Temple's bound for H₆⁵⁺ as a piece of the face-centred cubic lattice

Nuclei 1–6, each of charge 1, are fixed at (0,1,1), (1,0,1), (1,1,0), (2,2,0), (2,3,1) and (3,2,1), in units of 4/√2. An electron in ℝ³, at distances r₁, …, r₆ from them, has H = −½Δ − 1/r₁ − … − 1/r₆ in atomic units. We enclose its ground energy E from a trial function's mean ⟨H⟩ and variance σ².

Bounds are rounded outwards (lower ones down, upper ones up), and gaps come from the printed numbers. Each basis's ⟨H⟩ and Eckart's numerator are rounded up, and ρ and Eckart's denominator down.

The point group C₂v makes the sites within {1,2,5,6} and {3,4} equivalent. The distances, which the sums use unrounded, are
site | to 1 | to 2 | to 3 | to 4 | to 5 | to 6 | others' charge/distance, summed | ⟨H⟩ in its 1s orbital
1 | 0 | 4 | 4 | 6.93 | 8 | 8.94 | 0.881 | −1.38
3 | 4 | 4 | 0 | 4 | 6.93 | 6.93 | 1.04 | −1.54

The ground state has no node, so the group leaves it unchanged, and all trial functions below are invariant too. If ρ is at most the next level of that symmetry, then ⟨(H−E)(H−ρ)⟩ ≥ 0, so E ≥ ⟨H⟩ − σ²/(ρ − ⟨H⟩) once ⟨H⟩ < ρ. Birman–Schwinger with N Sturmian shells on each of the 6 sites and a bounded tail certifies these floors under the first three such levels:
N | lowest | second | third | time
2 | −3.56 | −3.56 | −2.39 | 20 ms
4 | −2.05 | −2.02 | −1.43 | 20 ms
6 | −1.72 | −1.61 | −1.21 | 50 ms
8 | −1.64 | −1.49 | −1.16 | 0.1 s
12 | −1.62 | −1.44 | −1.15 | 2.2 s
13 | −1.613 | −1.431 | −1.144 | 2.6 s
So take ρ = −1.44.

As a first trial function u, add up
2e^(−0.4rᵢ²) + 2e^(−2.5rᵢ²) for i = 1,2,5,6;
e^(−0.08rᵢ²) + 10e^(−0.4rᵢ²) + 8e^(−2.5rᵢ²) for i = 3,4.
With T = −½Δ and V = T − H, normalized u has ⟨T⟩ = 0.496, ⟨V⟩ = 2.065, ‖Tu‖² = 0.949, 2⟨Tu,Vu⟩ = 3.379 and ⟨V²⟩ = 5.178. So ⟨H⟩ is in [−1.570, −1.569] and σ² = ‖Hu‖² − ⟨H⟩² ≈ 0.949 − 3.379 + 5.178 − 2.462, from unrounded integrals, is at most 0.286, which gives E ≥ −1.570 − 0.286/0.129 ≥ −3.79.

Now give each site Gaussians with exponents 0.02×2.5ʲ, j = 0–31 for s, 1–10 for p, 1–6 for d and 2–4 for f, and keep their combinations of that symmetry; the interval integrals take 6.6 s. Temple uses the Ritz vector, and Lehmann's bound is Temple's maximized over the basis, which grows in j or in angular momentum, whichever gives the smaller σ². The split is the percentage of σ² within 0.12 of a site, from 0.12 to 1.2, and beyond 1.2 (uncertified).
basis | size | ⟨H⟩ | σ² ≤ | split | Temple | Lehmann | its gap/(−E)
s, j≤3 | 8 | −1.536 | 0.238 | 34/52/14 | −4.02 | −3.75 | 138%
s, j≤6 | 14 | −1.583 | 0.190 | 80/14/6 | −2.92 | −2.65 | 66%
s, j≤10 | 22 | −1.584 | 0.0495 | 72/5/23 | −1.93 | −1.91 | 20%
s, j≤15 | 32 | −1.584 | 0.0174 | 22/12/66 | −1.71 | −1.70 | 7.2%
sp, j≤15 | 82 | −1.6043 | 0.00482 | 71/4/25 | −1.634 | −1.633 | 1.8%
sp, j≤20 | 92 | −1.60438 | 0.00180 | 23/11/66 | −1.6154 | −1.6137 | 0.58%
spd, j≤20 | 140 | −1.60527 | 0.000562 | 67/7/26 | −1.6087 | −1.6083 | 0.19%
spd, j≤25 | 150 | −1.60527 | 0.000244 | 24/17/59 | −1.6068 | −1.6064 | 0.070%
spdf, j≤25 | 183 | −1.605318 | 6.10×10⁻⁵ | 63/10/27 | −1.60569 | −1.60563 | 0.019%
spdf, j≤31 | 195 | −1.605318 | 2.88×10⁻⁵ | 21/21/58 | −1.60550 | −1.60543 | 0.0070%
In the last row Temple's bound is 2.88×10⁻⁵/0.165 ≈ 0.00017 under ⟨H⟩, and beats the Sturmian floor −1.613.

Raising the top exponent from 4.9 to 191 divides σ² by 3.8 and lifts Temple's bound by 0.99, while the unrounded ⟨H⟩ moves by 0.002. A missing cusp costs variance in proportion to (charge × ψ)² at the site. The best ψ has |ψ| = 0.081 at {1,2,5,6} and |ψ| = 0.34 at {3,4}, which, counting every site, predicts shares of 10% and 90%; within 0.12 of the sites, the row s, j≤6 has 8% and 92%.

Leaving out some of the 195 functions moves the two unrounded bounds as follows:
left out | ⟨H⟩ rises by | Lehmann falls by
j>10 | 6.6×10⁻⁶ | 0.17
exponents up to 0.05 | 2.7×10⁻⁶ | 2.9×10⁻⁵
p | 0.0051 | 0.028
d | 0.00064 | 0.0043
f | 4.7×10⁻⁵ | 0.00073
those on {1,2,5,6} | 0.0069 | 0.0063
those on {3,4} | 0.083 | 0.16

The second level's floor from N = 6, −1.61, is under E itself and can't serve as ρ. With ρ = −1.49 from N = 8, Temple's last gap would be 0.00025 in place of 0.00017. Ignoring symmetry, ρ couldn't exceed the first excited level, about −1.5396 (uncertified), which would widen the gap at least 2.5-fold. Lehmann's method with two levels under ρ = −1.15 gives E ≥ −1.60536. Its floor for the second level of this symmetry, with the second Ritz value, puts that level in [−1.417147, −1.417094], which is [0.188171, 0.188266] above E. By Eckart's inequality, at most (⟨H⟩ − E)/(ρ − E) ≤ 4.2×10⁻⁵/0.165 ≤ 0.00026 of the last Ritz vector's squared norm lies outside the true state. Altogether −1.60536 ≤ E ≤ −1.605318.